Casimir bounds for Cu₅Cr₃ as an 8-site fragment of the triangular lattice

Sites 1, 4, 6, 7, 8 are Cu²⁺ (s = 1/2); sites 2, 3, 5 are Cr³⁺ (s = 3/2). H = Σ J Sᵢ·Sⱼ over 10 bonds (model values, cm⁻¹):
J = 60 on 6–7, 6–8
J = 10 on 1–2, 3–4, 4–5, 4–6, 5–6, 5–7
J = 6 on 2–3, 3–5
Bound E₀, the lowest of its 2048 energies, by splitting H into solvable pieces.

Bounds are rounded outwards (lower ones down, upper ones up). Gaps, the slack and its shares come from the printed numbers.

If H is a sum of pieces, E₀ is at least the sum of their lowest eigenvalues. S(A) sums the spins on the sites A, so S(A)² = Σ s(s+1) + 2Σ Sᵢ·Sⱼ. Two such spins of sizes a and b, coupled to c (written a ⊗ b → c), have S(A)·S(B) = [c(c+1) − a(a+1) − b(b+1)]/2.

Minimizing each bond, E₀ ≥ −5×10×(1/2)×(3/2 + 1) − 2×6×(3/2)×(3/2 + 1) − 10×(1/2)×(1/2 + 1) − 2×60×(1/2)×(1/2 + 1) = −205. That would need S₃·S(2,4,5) = −2×3.75 − 1.25 = −8.75, below its minimum −6.75.

A star is a site with some of its neighbours. A linear program shares the couplings among stars:
  10 S₆·S(4,7,8) ≥ −10×(1/2)×(3/2 + 1) = −12.5
  10 S₆·S(5,7,8) ≥ −10×(1/2)×(5/2 + 1) = −17.5
  6 S₃·S(2,5) ≥ −6×(3/2)×(3 + 1) = −36
  10 S₄·S(3,5) ≥ −10×(1/2)×(3 + 1) = −20
  30 S₆·S(7,8) ≥ −30×(1/2)×(1 + 1) = −30
  10 S₇·S(5,6) ≥ −10×(1/2)×(2 + 1) = −15
  10 S₁·S₂ ≥ −10×(1/2)×(3/2 + 1) = −12.5
  10 S₆·S₈ ≥ −10×(1/2)×(1/2 + 1) = −7.5
Pairs in several pieces get their full J: 30 + 3×10 = 60 on 6–7, 6–8. So E₀ ≥ −12.5 − 17.5 − 36 − 20 − 30 − 15 − 12.5 − 7.5 = −151. No weights do better: ⟨Sᵢ·Sⱼ⟩ = −1.25 on 1–2, 4–5, 5–7; −3.25 on 2–3; −0.75 on 3–4, 5–6, 6–8; −2.75 on 3–5; −0.25 on 4–6, 6–7 obeys all such inequalities at this energy. But it makes S(3,4,5)² = 8.25 + 2×(−0.75 − 2.75 − 1.25) = −1.25, below its minimum 0.75.

Adding triangles:
  6 S₂·S(1,3) ≥ −6×(3/2)×(2 + 1) = −27
  3 S(3,4,5)² ≥ 3×(1/2)×(3/2) = 2.25
  4 S₄·S(3,5) ≥ −4×(1/2)×(3 + 1) = −8
  5 S(5,6,7)² ≥ 5×(1/2)×(3/2) = 3.75
  10 S₆·S(4,8) ≥ −10×(1/2)×(1 + 1) = −10
  50 S₆·S(7,8) ≥ −50×(1/2)×(1 + 1) = −50
  4 S₁·S₂ ≥ −4×(1/2)×(3/2 + 1) = −5
Pairs in several pieces get their full J: 6 + 4 = 10 on 1–2, 3–4, 4–5; 50 + 10 = 60 on 6–7, 6–8. Subtract the squares' s(s+1) terms, 11×3.75 + 13×0.75 = 51. So E₀ ≥ −27 + 2.25 − 8 + 3.75 − 10 − 50 − 5 − 51 = −145. Bicliques such as S(3,6)·S(4,5) gain nothing.

S(A)², S(B)² and S(A)·S(B) commute, so mixed pieces are solvable too, bonded or not:
  10 S(5,8)·S(6,7) + 15 S(6,7)² is least at 2 ⊗ 1 → 1: 10×(−3) + 15×2 = 0
  10 S₆·S(4,7,8) ≥ −10×(1/2)×(3/2 + 1) = −12.5
  10 S₄·S(3,5) + 3 S(3,5)² is least at 1/2 ⊗ 1 → 1/2: 10×(−1) + 3×2 = −4
  10 S(6,7,8)² ≥ 10×(1/2)×(3/2) = 7.5
  10 S₁·S₂ ≥ −10×(1/2)×(3/2 + 1) = −12.5
  6 S₂·S₃ ≥ −6×(3/2)×(3/2 + 1) = −22.5
  20 S₆·S₈ ≥ −20×(1/2)×(1/2 + 1) = −15
  −30 S₇·S₈ ≥ −30×(1/2)×(1/2) = −7.5
Pairs in several pieces get their full J: 30 + 20 + 10 = 60 on 6–7; 2×20 + 2×10 = 60 on 6–8; 20 + 10 − 30 = 0 on 7–8. Subtract the squares' s(s+1) terms, 6×3.75 + 60×0.75 = 67.5. So E₀ ≥ −12.5 − 4 + 7.5 − 12.5 − 22.5 − 15 − 7.5 − 67.5 = −134.

Any state's mean energy bounds E₀ from above. A collinear state with 2, 5, 6 down frustrates 3–4, 5–6 and gives −2×15 − 2×13.5 − 3×7.5 − 2.5 + 2×7.5 = −67. In a coupled state Sᵢ acts as gᵢS(A) (projection theorem), with g = 1 at first. Joining A to B adds the energy K times the product S(A)·S(B), where K = Σ J gᵢgⱼ over the bonds between them:
  Align S(7,8) to 1: g = 1/2.
  S₆ with S(7,8), 1/2 ⊗ 1 → 1/2: product (0.75 − 0.75 − 2)/2 = −1, K = 2×60×(1/2) = 60, energy −60; g scales by (0.75 − 1)/0.75 = −1/3 and 4/3.
  S₁ with S₂, 1/2 ⊗ 3/2 → 1: product (2 − 0.75 − 3.75)/2 = −1.25, K = 10, energy −12.5; g scales by (0.75 − 1.25)/2 = −1/4 and 5/4.
  S₄ with S₅, 1/2 ⊗ 3/2 → 1: product (2 − 0.75 − 3.75)/2 = −1.25, K = 10, energy −12.5; g scales by (0.75 − 1.25)/2 = −1/4 and 5/4.
  S(4,5) with S(6,7,8), 1 ⊗ 1/2 → 1/2: product (0.75 − 2 − 0.75)/2 = −1, K = 10×(−1/3)×(−1/4) + 10×(−1/3)×(5/4) + 10×(2/3)×(5/4) = 5, energy −5; g scales by (2 − 1)/0.75 = 4/3 and −1/3.
  S₃ with S(4…8), 3/2 ⊗ 1/2 → 1: product (2 − 3.75 − 0.75)/2 = −1.25, K = 10×(−1/3) + 6×(5/3) = 20/3, energy −25/3; g scales by (3.75 − 1.25)/2 = 5/4 and −1/4.
  S(1,2) with S(3…8), 1 ⊗ 1 → 0: product (0 − 2 − 2)/2 = −2, K = 6×(5/4)×(5/4) = 9.375, energy −18.75.
So E₀ ≤ −60 − 2×12.5 − 5 − 25/3 − 18.75 = −1405/12, with S = 0.

method | certified E₀ | relative gap to −119.34
10 bonds | ≥ −205.00 | 72%
+ 32 stars | ≥ −151.00 | 27%
+ 3 triangles | ≥ −145.00 | 22%
+ 2 bicliques | ≥ −145.00 | 22%
8 pieces as above | ≥ −134.00 | 12%
best mixed pieces found (0.2 s) | ≥ −126.73 | 6.2%
SDP, ⟨O†O⟩ ≥ 0 for O linear in the spins (28 moments, <0.1 s) | ≥ −168.25 | 41%
SDP, O quadratic (304 moments, 0.1 s) | ≥ −119.57 | 0.19%
collinear | ≤ −67.00 | 44%
coupled | ≤ −117.08 | 1.9%
diagonalization (blocks ≤ 91, <0.1 s) | −119.35 to −119.34 | 0

Uncertified ⟨Sᵢ·Sⱼ⟩ in the ground state (coupled state in brackets): −1.23 (−1.25) on 1–2, −3.15 (−3.13) on 2–3, 0.31 (0.42) on 3–4, −2.22 (−2.08) on 3–5, −1.22 (−1.25) on 4–5, −0.08 (−0.08) on 4–6, 0.35 (0.42) on 5–6, −0.94 (−0.83) on 5–7, −0.39 (−0.50) on 6–7, −0.60 (−0.50) on 6–8. The last split's slack, −119.34 + 134 = 14.66, divides among its pieces by how far their means in that state (from unrounded correlations) exceed their minima:
piece | mean | minimum | share
10 S₄·S(3,5) + 3 S(3,5)² | 0.02 | −4 | 27%
6 S₂·S₃ | −18.9 | −22.5 | 25%
20 S₆·S₈ | −11.9 | −15 | 21%
10 S₆·S(4,7,8) | −10.6 | −12.5 | 13%
10 S(5,8)·S(6,7) + 15 S(6,7)² | 1.37 | 0 | 9%
−30 S₇·S₈ | −7.04 | −7.5 | 3%
10 S₁·S₂ | −12.30 | −12.5 | 1%
10 S(6,7,8)² | 7.540 | 7.5 | <0.5%
Rounding makes the shares total 99%.

Diagonalization finds S = 0 for the ground state. It puts other total spins, led by 1, above −116.17, so at least 3.17 cm⁻¹ higher.